Anticommuting sets for a compass model in a field on a triangle with a tail

Each site has a spin ½ with Pauli matrices X, Y, Z, and a string is a product of these. Enclose the lowest eigenvalue E₀ of
  (a) H = −2Y₁Y₂ − 2X₁X₃ − 2Z₂Z₃ − 2Y₃Y₄ − Z₁ − Z₂ − Z₃ − Z₄
  (b) H = −X₁X₂ + Z₁Z₃ − 2Y₂Y₃ + X₃X₄ − X₁ − X₂ − X₃ − X₄ − Z₁ − Z₂ − Z₃ − 2Z₄

Bounds are rounded outwards (lower ones down, upper ones up). Percentages come from the rounded numbers as printed.

(a) Giving each term its own lowest eigenvalue, E₀ ≥ −12. These terms anticommute:
  Y₁Y₂ with X₁X₃, Z₂Z₃, Z₁, Z₂
  X₁X₃ with Z₂Z₃, Y₃Y₄, Z₁, Z₃
  Z₂Z₃ with Y₃Y₄
  Y₃Y₄ with Z₃, Z₄
A sum Σ aP of mutually anticommuting strings squares to Σ a², so it is at least −√(Σ a²). Splitting the terms into such groups,
  −2Y₁Y₂ − 2X₁X₃ − 2Z₂Z₃ ≥ −√(4 + 4 + 4) = −2√3
  −Z₄ − 2Y₃Y₄ ≥ −√(1 + 4) = −√5
  −Z₁ − Z₂ − Z₃ ≥ −3 (term by term)
and E₀ ≥ −3 − 2√3 − √5 ≥ −8.7002.

Putting a = ⟨P⟩ gives Σ⟨P⟩² ≤ 1 on any such set. These inequalities can be added with weights, even where the sets overlap. The weighted sets
  1 × {Y₁Y₂, Z₂}
  1 × {Y₁Y₂, X₁X₃, Z₁}
  1 × {Y₁Y₂, X₁X₃, Z₂Z₃}
  1 × {X₁X₃, Z₂Z₃, Y₃Y₄}
  1 × {X₁X₃, Y₃Y₄, Z₃}
  1 × {Y₃Y₄, Z₄}
add up to 3⟨Y₁Y₂⟩² + 4⟨X₁X₃⟩² + 2⟨Z₂Z₃⟩² + 3⟨Y₃Y₄⟩² + ⟨Z₁⟩² + ⟨Z₂⟩² + ⟨Z₃⟩² + ⟨Z₄⟩² ≤ 6. By Cauchy–Schwarz, with each squared coupling divided by its coefficient in that sum,
  ⟨H⟩² ≤ 6·(4/3 + 4/4 + 4/2 + 4/3 + 1 + 1 + 1 + 1) = 58,
so E₀ ≥ −√58 ≥ −7.6158.

For an upper bound, start from the state with Z₁ = Z₂ = Z₃ = Z₄ = 1. With c = cos θ and s = sin θ, U = exp(iθG/2) has U†PU = cP + i·sPG if P anticommutes with G. Apply U in turn for
  G = X₁Y₂, c₁ = 15/17, s₁ = 8/17
  G = X₃Y₄, c₂ = 15/17, s₂ = 8/17
  G = Y₁X₃, c₃ = 12/13, s₃ = −5/13
Only products of the fixed strings have nonzero means in the starting state, so ⟨Y₁Y₂⟩ = s₁ = 8/17, ⟨X₁X₃⟩ = −c₁s₃ = 75/221, ⟨Z₂Z₃⟩ = c₁c₂c₃ = 2700/3757, ⟨Y₃Y₄⟩ = s₂c₃ = 96/221, ⟨Z₁⟩ = c₁c₃ = 180/221, ⟨Z₂⟩ = c₁ = 15/17, ⟨Z₃⟩ = c₂c₃ = 180/221, ⟨Z₄⟩ = c₂ = 15/17. This gives ⟨H⟩ = −2·(8/17) − 2·(75/221) − 2·(2700/3757) − 2·(96/221) − 180/221 − 15/17 − 180/221 − 15/17 ≤ −7.3196.

Hence −7.6158 ≤ E₀ ≤ −7.3196, a gap of 4.0% of the trial energy's depth below the spectrum's mean (at 0). Numerically (uncertified) E₀ ≈ −7.3707, so the lower bound has 83% of the slack. In the numerical ground state the sets have Σ⟨P⟩² ≈ 0.98, 0.99, 0.87, 0.87, 0.99, 0.98. Equality in the bound would need, among other things, ⟨Y₁Y₂⟩ ≈ 0.53, ⟨Y₃Y₄⟩ ≈ 0.53 and ⟨Z₂Z₃⟩ ≈ 0.79, where that state has 0.45, 0.45 and 0.73.

(b) Term by term, E₀ ≥ −14. These terms anticommute:
  X₁X₂ with Z₁Z₃, Y₂Y₃, Z₁, Z₂
  Z₁Z₃ with Y₂Y₃, X₃X₄, X₁, X₃
  Y₂Y₃ with X₃X₄, X₂, X₃, Z₂, Z₃
  X₃X₄ with Z₃, Z₄
  X₁ with Z₁
  X₂ with Z₂
  X₃ with Z₃
  X₄ with Z₄
Grouping the terms,
  −Z₁ − X₁X₂ ≥ −√(1 + 1) = −√2
  −X₂ − Z₂ ≥ −√(1 + 1) = −√2
  −X₃ + Z₁Z₃ ≥ −√(1 + 1) = −√2
  −Z₃ − 2Y₂Y₃ + X₃X₄ ≥ −√(1 + 4 + 1) = −√6
  −X₄ − 2Z₄ ≥ −√(1 + 4) = −√5
  −X₁ ≥ −1
and E₀ ≥ −1 − 3√2 − √5 − √6 ≥ −9.9282.

The weighted sets
  1 × {X₁, Z₁}
  1 × {X₁X₂, Z₁Z₃, Y₂Y₃}
  1 × {Y₂Y₃, X₂, Z₂}
  1 × {Y₂Y₃, X₃, Z₃}
  1 × {X₄, Z₄}
  1 × {X₃X₄, Z₄}
add up to ⟨X₁X₂⟩² + ⟨Z₁Z₃⟩² + 3⟨Y₂Y₃⟩² + ⟨X₃X₄⟩² + ⟨X₁⟩² + ⟨X₂⟩² + ⟨X₃⟩² + ⟨X₄⟩² + ⟨Z₁⟩² + ⟨Z₂⟩² + ⟨Z₃⟩² + 2⟨Z₄⟩² ≤ 6. By Cauchy–Schwarz,
  ⟨H⟩² ≤ 6·(1 + 1 + 4/3 + 1 + 1 + 1 + 1 + 1 + 1 + 1 + 1 + 4/2) = 80,
so E₀ ≥ −4√5 ≥ −8.9443.

For an upper bound, take these blocks side by side (unnormalized, with Z = 1 on ↑):
  7|↑↑↑⟩ + 7|↑↑↓⟩ + 6|↑↓↑⟩ + 6|↓↑↑⟩ + 3|↓↑↓⟩ + 5|↓↓↑⟩ on sites 1, 2 and 3, with ⟨X₁⟩ = 31/34, ⟨Z₁⟩ = 16/51, ⟨X₂⟩ = 12/17, ⟨Z₂⟩ = 41/102, ⟨X₃⟩ = 67/102, ⟨Z₃⟩ = 22/51, ⟨X₁X₂⟩ = 71/102, ⟨Z₁Z₃⟩ = −4/51, ⟨Y₂Y₃⟩ = 19/34
  |↑⟩ on site 4, with ⟨X₄⟩ = 0, ⟨Z₄⟩ = 1
A term's mean is the product of its parts' means in the blocks. This gives ⟨H⟩ = −71/102 − 4/51 − 2·(19/34) − 31/34 − 12/17 − 67/102 − 16/51 − 41/102 − 22/51 − 2 = −373/51 ≤ −7.3137.

Hence −8.9443 ≤ E₀ ≤ −7.3137, a gap of 22% of the trial energy's depth below the spectrum's mean (at 0). Numerically E₀ ≈ −7.4139, so the lower bound has 94% of the slack. In the ground state the sets have Σ⟨P⟩² ≈ 0.94, 0.82, 0.97, 0.91, 0.97, 0.94. Equality in the bound would need, among other things, ⟨X₃X₄⟩ ≈ −0.67, ⟨Z₁Z₃⟩ ≈ −0.67 and ⟨X₄⟩ ≈ 0.67, where that state has −0.03, −0.04 and 0.18.